Spin-1 Ising chain, with J₁, J₂, W and D

An infinite chain has spins S = 0 or ±1. The energy is the sum over i of w = J₁Sᵢ₋₁Sᵢ + J₂Sᵢ₋₂Sᵢ + WSᵢ₋₂Sᵢ₋₁Sᵢ + DSᵢ². Bound the least energy per site, E₀, over all sequences, for (J₁, J₂, W, D) = (−6, 3, −1, 4), (1, 2, −1, 2) and (3, 3, −1, −2).

A sequence is a walk v → v′ on 9 states, the last two symbols, and w(x) is the cost of appending x. For any function u, u(v′) − u(v) telescopes, so E₀ ≥ min [w + u(v′) − u(v)] over all steps. Any cycle's mean cost is an upper bound, and the best u reaches the minimum mean cycle.

For (−6, 3, −1, 4), no step is cheaper than appending − to +−, so E₀ ≥ −6 − 3 − 1 + 4 = −6. Let fₖ(v) = min [w + fₖ₋₁(v′)], with f₀ = 0, be the least cost of k steps from v.

v | w(+) | w(0) | w(−) | f₁ | f₂ | f₃ | f₄
++ | 0 | 0 | 8 | 0 | 0 | −1 | −1
+0 | 7 | 0 | 1 | 0 | −1 | −1 | −1
+− | 14 | 0 | −6 | −6 | −6 | −6 | −7
0+ | −2 | 0 | 10 | −2 | −2 | −2 | −3
00 | 4 | 0 | 4 | 0 | 0 | 0 | 0
0− | 10 | 0 | −2 | −2 | −2 | −2 | −3
−+ | −4 | 0 | 12 | −4 | −4 | −4 | −5
−0 | 1 | 0 | 7 | 0 | −1 | −1 | −1
−− | 6 | 0 | 2 | 0 | 0 | −1 | −1

Cutting the walk into free pieces of k steps gives E₀ ≥ min fₖ/k = −6, −3, −2, −7/4. Karp's algorithm finds the cycle (++0−−0), which gives E₀ ≤ −1/3, leaving gaps of 43%, 20%, 13%, 11%. Gaps are relative to the full range of the energy per site, from the minimum to the maximum mean cycle, 40/3. Take u = min [fₖ + (1/3)k] over k = 0 to 4. Then no excess Δ = w + u(v′) − u(v) + 1/3 is negative:

v | u | Δ(+) | Δ(0) | Δ(−)
++ | 0 | 1/3 | 0 | 8/3
+0 | −1/3 | 6 | 2/3 | 0
+− | −17/3 | 49/3 | 17/3 | 0
0+ | −5/3 | 0 | 5/3 | 19/3
00 | 0 | 8/3 | 1/3 | 8/3
0− | −5/3 | 25/3 | 5/3 | 0
−+ | −11/3 | 0 | 11/3 | 31/3
−0 | −1/3 | 0 | 2/3 | 6
−− | 0 | 8/3 | 0 | 7/3

Δ vanishes along −0 → 0+ → ++ → +0 → 0− → −− → −0, which repeats (++0−−0), so E₀ = (J₁ − J₂ + 2D)/3 = −1/3. No other cycle ties. A cheapest fault, …(++0−−0) +++0−−0 (++0−−0)…, pays 1/3 on ++ → ++. Now vary D alone. As E₀ is concave, certificates at the crossings and limits (not shown) prove the whole table.

a ground state | E₀ | range
(+) | D − 4 | D ≤ 3
(++0−−0) | (2D − 9)/3 | 3 ≤ D ≤ 9/2
(0) | 0 | D ≥ 9/2

For (1, 2, −1, 2), no step is cheaper than appending + to −−, so E₀ ≥ −1 − 2 − 1 + 2 = −2.

v | w(+) | w(0) | w(−) | f₁ | f₂ | f₃ | f₄ | f₅ | f₆
++ | 4 | 0 | 0 | 0 | 0 | −2 | −2 | −2 | −2
+0 | 4 | 0 | 0 | 0 | 0 | 0 | 0 | 0 | −1
+− | 4 | 0 | 0 | 0 | −2 | −2 | −2 | −2 | −2
0+ | 3 | 0 | 1 | 0 | 0 | −1 | −1 | −1 | −1
00 | 2 | 0 | 2 | 0 | 0 | 0 | 0 | 0 | 0
0− | 1 | 0 | 3 | 0 | 0 | 0 | 0 | −1 | −1
−+ | 2 | 0 | 2 | 0 | 0 | 0 | 0 | 0 | 0
−0 | 0 | 0 | 4 | 0 | 0 | 0 | −1 | −1 | −1
−− | −2 | 0 | 6 | −2 | −2 | −2 | −2 | −2 | −2

So E₀ ≥ min fₖ/k = −2, −1, −2/3, −1/2, −2/5, −1/3. Karp's algorithm finds the cycle (+0−0+−−), which gives E₀ ≤ −1/7, leaving gaps of 30%, 14%, 8.5%, 5.8%, 4.2%, 3.1%. Gaps are relative to the full range, 43/7. Take u = min [fₖ + (1/7)k] over k = 0 to 6. Then no excess Δ = w + u(v′) − u(v) + 1/7 is negative:

v | u | Δ(+) | Δ(0) | Δ(−)
++ | −11/7 | 29/7 | 11/7 | 0
+0 | −1/7 | 26/7 | 2/7 | 0
+− | −12/7 | 41/7 | 10/7 | 0
0+ | −4/7 | 15/7 | 4/7 | 0
00 | 0 | 11/7 | 1/7 | 13/7
0− | −2/7 | 10/7 | 0 | 11/7
−+ | 0 | 4/7 | 0 | 3/7
−0 | −3/7 | 0 | 4/7 | 30/7
−− | −13/7 | 0 | 11/7 | 43/7

Δ vanishes along −− → −+ → +0 → 0− → −0 → 0+ → +− → −−, which repeats (+0−0+−−), so E₀ = (2W + 5D − J₁ − 4J₂)/7 = −1/7. No other cycle ties. A cheapest fault, …(+0−0+−−) +−− (+0−0+−−)…, pays 3/7 on −+ → +−. Now vary W alone.

a ground state | E₀ | range
(+−−) | 1 + W | W ≤ −6/5
(+0−0+−−) | (1 + 2W)/7 | −6/5 ≤ W ≤ −1/2
(0) | 0 | −1/2 ≤ W ≤ 1/2
(++−0+0−) | (1 − 2W)/7 | 1/2 ≤ W ≤ 6/5
(++−) | 1 − W | W ≥ 6/5

For (3, 3, −1, −2), no step is cheaper than appending + to −−, so E₀ ≥ −3 − 3 − 1 − 2 = −9.

v | w(+) | w(0) | w(−) | f₁ | f₂ | f₃ | f₄
++ | 3 | 0 | −7 | −7 | −10 | −19 | −22
+0 | 1 | 0 | −5 | −5 | −10 | −13 | −18
+− | −1 | 0 | −3 | −3 | −12 | −15 | −20
0+ | 1 | 0 | −5 | −5 | −8 | −17 | −20
00 | −2 | 0 | −2 | −2 | −7 | −10 | −19
0− | −5 | 0 | 1 | −5 | −8 | −13 | −20
−+ | −1 | 0 | −3 | −3 | −8 | −15 | −20
−0 | −5 | 0 | 1 | −5 | −10 | −13 | −22
−− | −9 | 0 | 5 | −9 | −12 | −17 | −24

So E₀ ≥ min fₖ/k = −9, −6, −19/3, −6. Karp's algorithm finds the cycle (+−−), which gives E₀ ≤ −5, leaving gaps of 40%, 10%, 13%, 10%. Gaps are relative to the full range, 10. Take u = min [fₖ + 5k] over k = 0 to 4. Then no excess Δ = w + u(v′) − u(v) + 5 is negative:

v | u | Δ(+) | Δ(0) | Δ(−)
++ | −4 | 8 | 9 | 0
+0 | 0 | 4 | 5 | 0
+− | −2 | 6 | 5 | 0
0+ | −2 | 4 | 7 | 0
00 | 0 | 1 | 5 | 3
0− | 0 | 0 | 3 | 2
−+ | 0 | 0 | 5 | 0
−0 | −2 | 0 | 7 | 8
−− | −4 | 0 | 7 | 10

Δ vanishes along −− → −+ → +− → −−, which repeats (+−−), so E₀ = (3W + 3D − J₁ − J₂)/3 = −5. Other cycles, such as (++−−), have no excess either. In all, 5 steps on 4 states lie on such cycles. The largest eigenvalue of their adjacency matrix is the root 1.2207 of x⁴ − x − 1, whose logarithm, 0.199, is the residual entropy per site. Now vary W alone.

a ground state | E₀ | range
(+−−) | W − 4 | W ≤ −1
(++−−) | −5 | −1 ≤ W ≤ 1
(++−) | −4 − W | W ≥ 1